Ground-state energy in 5 dimensions of matter with the Gaussian core exp(−3r²)

Identical classical particles lie in 5 dimensions at mean density 1, with the pair energy v(r) = exp(−3r²). Bound e₀, the infimum of the energy per particle e over all periodic configurations, with any cell and any number of particles in it.

Bounds are rounded outwards (lower ones down, upper ones up). Gaps come from the printed bounds, and shares of the slack are rounded so that they add up.

Write v = s + w with s ≥ 0 and ŵ ≥ 0. This Gaussian has v̂(0) = (π/3)^(5/2) = 1.122, more than v(0) = 1, so take w = v and s = 0. Poisson summation gives
e = b + ½ Σ n s(r) + ½ Σ m ŵ(k),
where n is the mean number of partners at distance r, m ≥ 0 is the Bragg intensity at |k| > 0 (1 for each reciprocal vector of a lattice), and transforms use exp(−2πik·x). Both sums are nonnegative, as in Onsager's argument, so e₀ ≥ b = [ŵ(0) − w(0)]/2 ≈ (1.122203 − 1)/2, which rounds down to 0.061101.

The lowest six of 8 crystals, with the nonzero sum taken over all shells and its tail bounded:
crystal | first two r (n) | first two k (m) | ½ Σ m ŵ | e, at most
D₅* | 1.149 (10), 1.284 (32) | 1.231 (40), 1.741 (90) | 0.15568 | 0.21679
D₅ | 1.231 (40), 1.741 (90) | 1.149 (10), 1.284 (32) | 0.15604 | 0.21715
A₅⁺² | 1.176 (20), 1.358 (30) | 1.202 (30), 1.473 (30) | 0.15856 | 0.21967
A₅⁺³ | 1.202 (30), 1.473 (30) | 1.176 (20), 1.358 (30) | 0.15865 | 0.21976
A₅* | 1.092 (12), 1.381 (30) | 1.182 (30), 1.672 (90) | 0.17473 | 0.23584
A₅ | 1.182 (30), 1.672 (90) | 1.092 (12), 1.381 (30) | 0.17593 | 0.23704

The sums can't both be small. For any radial Schwartz function g, Σ n g(r) − Σ m ĝ(k) = ĝ(0) − g(0), so g ≤ s and ĝ ≥ −ŵ give Cohn and Kumar's bound e₀ ≥ b + [ĝ(0) − g(0)]/2. One shell, the same in r and k, satisfies this identity for every cubic in x = πr² times e⁻ˣ if 8x² − 54x + 63 = 0 and n = m = eˣ/((4/5)x − 1). The larger root is x = 5.250, so r = 1.2927 and n = 59.55. A cubic can thus gain at most (59.55/2)(0 + 0.004596), which rounds up to 0.137. With x = πr² and y = πk², the transform takes x, x², x³ times e⁻ˣ to 2.5 − y, 8.75 − 7y + y², 39.375 − 47.25y + 13.5y² − y³ times e⁻ʸ. So
g = (−0.601 + 0.0472x + 0.0471x² − 0.00654x³) e⁻ˣ has
ĝ = (−0.3283875 − 0.067885y − 0.04119y² + 0.00654y³) e⁻ʸ.
Interval arithmetic proves both inequalities for this pair, which gains 0.13630625: e₀ ≥ 0.197.

Optimized polynomials, verified in the same way. Gaps are relative to the upper bound. The shells (uncertified) are the first with a weight over 0.001 in the relaxed optimum, the cheapest n, m ≥ 0 that obey Poisson's formula to that degree. No configuration need have them.
degree | r (n) | k (m) | lower bound | gap | seconds
3 | 1.293 (59.6) | 1.293 (59.6) | 0.1979 | 8.7% | 0.04
7 | 1.265 (49.9), 1.967 (270) | 1.265 (49.9), 1.967 (270) | 0.2060 | 5.0% | 0.05
11 | 1.262 (48.9), 1.929 (217) | 1.262 (48.9), 1.929 (217) | 0.20692 | 4.6% | 0.07
19 | 1.261 (48.6), 1.915 (199) | 1.261 (48.6), 1.915 (199) | 0.20716 | 4.4% | 0.07
31 | 1.261 (48.6), 1.915 (198) | 1.261 (48.6), 1.915 (198) | 0.20717 | 4.4% | 0.2
So 0.20717 ≤ e₀ ≤ 0.21679.

On the D₅* crystal, the slack n (s − g)/2 or m (ŵ + ĝ)/2 of the last g is shared as 37.3% at r = 1.149, 2.2% at r = 1.284, 28.4% at r = 1.625, 7.2% at k = 1.231, 18.4% at k = 1.741, 3.0% at k = 2.132 and 3.5% farther out.

With the g of degree 31, Σ n (s − g) is at most twice the gap of 0.00962 in any configuration at least as good as the best crystal here. For r ≤ 1, s − g ≥ 0.0074, so a particle averages at most 2.6 partners there, where an ideal gas has 5.3.